A sum of squares for spinless fermions on a tree of six sites

The c are fermion operators, and n = c†c. There are N particles. Enclose the lowest eigenvalue E₀ of
  H = 2n₁n₂ + 2n₂n₃ + 3n₃n₄ + 3n₃n₅ + 3n₃n₆ − (c†₁c₂ + c†₂c₃ + c†₃c₄ + c†₃c₅ + c†₃c₆ + h.c.); N = 2

Bounds are rounded outwards (lower ones down, upper ones up). Unless stated otherwise, percentages come from the rounded numbers as printed.

The aim is to write the energy as a constant plus squares A†A, whose means cannot be negative. H is unchanged by complex conjugation and the site permutations (4 5 6) and (4 5). Average the ground state over the group that these generate, and write ≃ between operators that then have equal means. Then H ≃ −2c†₁c₂ − 2c†₂c₃ − 6c†₃c₄ + 2n₁n₂ + 2n₂n₃ + 9n₃n₄. Take
  A₁ = 3c₂ − 6c₃ + 4c₅ + 4c₆ − 3n₁c₂ − 2n₂c₃
    A₁†A₁ = 9n₂ + 36n₃ + 16n₅ + 16n₆ − 9n₁n₂ + 28n₂n₃ − (18c†₂c₃ − 12c†₂c₅ − 12c†₂c₆ + 24c†₃c₅ + 24c†₃c₆ − 16c†₅c₆ − 18n₁c†₂c₃ + 12n₁c†₂c₅ + 12n₁c†₂c₆ + 8n₂c†₃c₅ + 8n₂c†₃c₆ + h.c.) ≃ 9n₂ + 36n₃ + 32n₄ − 36c†₂c₃ + 48c†₂c₄ − 96c†₃c₄ + 32c†₄c₅ − 9n₁n₂ + 28n₂n₃ + 36n₁c†₂c₃ − 48n₁c†₂c₄ − 32n₂c†₃c₄
  A₂ = 8c₁ − 10c₂ + 10n₁c₂ − 8n₂c₁ − n₃c₂
    A₂†A₂ = 64n₁ + 100n₂ − 164n₁n₂ + 21n₂n₃ − 20n₁n₂n₃ − (80c†₁c₂ + 8n₃c†₁c₂ + h.c.) ≃ 64n₁ + 100n₂ − 160c†₁c₂ − 164n₁n₂ + 21n₂n₃ − 16n₃c†₁c₂ − 20n₁n₂n₃
  A₃ = 3c†₂ + 5c†₃ + 2c†₄ + 2c†₅ + 2c†₆ − 3n₁c†₂ − 2n₂c†₃
    A₃†A₃ = 46 − 9n₁ − 25n₂ − 25n₃ − 4n₄ − 4n₅ − 4n₆ + 9n₁n₂ + 16n₂n₃ − (9c†₂c₃ + 6c†₂c₄ + 6c†₂c₅ + 6c†₂c₆ + 10c†₃c₄ + 10c†₃c₅ + 10c†₃c₆ + 4c†₄c₅ + 4c†₄c₆ + 4c†₅c₆ − 9n₁c†₂c₃ − 6n₁c†₂c₄ − 6n₁c†₂c₅ − 6n₁c†₂c₆ − 4n₂c†₃c₄ − 4n₂c†₃c₅ − 4n₂c†₃c₆ + h.c.) ≃ 46 − 9n₁ − 25n₂ − 25n₃ − 12n₄ − 18c†₂c₃ − 36c†₂c₄ − 60c†₃c₄ − 24c†₄c₅ + 9n₁n₂ + 16n₂n₃ + 18n₁c†₂c₃ + 36n₁c†₂c₄ + 24n₂c†₃c₄
  A₄ = 3c†₂c₃ − 10n₁n₂
    A₄†A₄ = 9n₃ + 100n₁n₂ − 9n₂n₃ − (30n₁c†₂c₃ + h.c.) ≃ 9n₃ + 100n₁n₂ − 9n₂n₃ − 60n₁c†₂c₃
  A₅ = c†₁c†₃ + c†₂c†₃ (a Q condition, as squares of pairs c†c† are called)
    A₅†A₅ = 2 − n₁ − n₂ − 2n₃ + n₁n₃ + n₂n₃ − (c†₁c₂ − n₃c†₁c₂ + h.c.) ≃ 2 − n₁ − n₂ − 2n₃ − 2c†₁c₂ + n₁n₃ + n₂n₃ + 2n₃c†₁c₂
  (Σn − 2) ≃ −2 + n₁ + n₂ + n₃ + 3n₄, whose mean is 0
Let W = 3A₁†A₁ + A₂†A₂ + 4A₃†A₃ + 3A₄†A₄ + 8A₅†A₅ − 19(Σn − 2), and compare it with the energy term by term:
operator | coefficient in W | in 90H
c†₁c₂ | −160 + 8·(−2) = −176 | −180
c†₂c₃ | 3·(−36) + 4·(−18) = −180 | −180
c†₃c₄ | 3·(−96) + 4·(−60) = −528 | −540
n₁n₂ | 3·(−9) − 164 + 4·9 + 3·100 = 145 | 180
n₂n₃ | 3·28 + 21 + 4·16 + 3·(−9) + 8 = 150 | 180
n₃n₄ | 0 | 810
n₃ | 3·36 + 4·(−25) + 3·9 + 8·(−2) − 19 = 0 | 0
n₁c†₂c₃ | 3·36 + 4·18 + 3·(−60) = 0 | 0
n₄ | 3·32 + 4·(−12) − 19·3 = −9 | 0
c†₄c₅ | 3·32 + 4·(−24) = 0 | 0
c†₂c₄ | 3·48 + 4·(−36) = 0 | 0
n₁c†₂c₄ | 3·(−48) + 4·36 = 0 | 0
n₂c†₃c₄ | 3·(−32) + 4·24 = 0 | 0
n₂ | 3·9 + 100 + 4·(−25) + 8·(−1) − 19 = 0 | 0
n₁ | 64 + 4·(−9) + 8·(−1) − 19 = 1 | 0
n₃c†₁c₂ | −16 + 8·2 = 0 | 0
n₁n₂n₃ | −20 | 0
n₁n₃ | 8 | 0
1 | 4·46 + 8·2 − 19·(−2) = 238 | 0
So 90H ≃ W − 238 − n₁ + 9n₄ − 4c†₁c₂ − 12c†₃c₄ + 35n₁n₂ − 8n₁n₃ + 30n₂n₃ + 810n₃n₄ + 20n₁n₂n₃. As ⟨W⟩ ≥ 0 and products of n's have means in [0, 1] and the other terms in [−½, ½], E₀ ≥ (−238 − 1 − 2 − 6 − 8)/90 = −17/6 ≥ −2.8334.

For an upper bound, take the state (unnormalized; a ket lists its sites' occupations, and its own creation operators stand in the order of those sites):
  2|110000⟩ + 7|101000⟩ + 4|100100⟩ + 4|100010⟩ + 4|100001⟩ + 4|011000⟩ + 3|010100⟩ + 3|010010⟩ + 3|010001⟩ + |001100⟩ + |001010⟩ + |001001⟩ on sites 1, 2, 3, 4, 5 and 6, with ⟨c†₁c₂⟩ = 64/147, ⟨c†₂c₃⟩ = 23/147, ⟨c†₃c₄⟩ = ⟨c†₃c₅⟩ = ⟨c†₃c₆⟩ = 40/147, ⟨n₁n₂⟩ = 4/147, ⟨n₂n₃⟩ = 16/147, ⟨n₃n₄⟩ = ⟨n₃n₅⟩ = ⟨n₃n₆⟩ = 1/147
This gives −2·(64/147) − 2·(23/147) − 6·(40/147) = −138/49 from the hopping and 2·(4/147) + 2·(16/147) + 9·(1/147) = 1/3 from the interaction. So ⟨H⟩ = −365/147 ≤ −2.4829.

Hence −2.8334 ≤ E₀ ≤ −2.4829, a gap of 12% of the energy that the trial state gains by hopping (2.816). Numerically (uncertified) E₀ ≈ −2.5231, so the lower bound has 89% of the slack. Of the unrounded lower bound's slack in the ground state, in shares rounded to add up, the squares in turn hold 19%, 5%, 17%, 3%, under 1%, and the leftover terms 56%.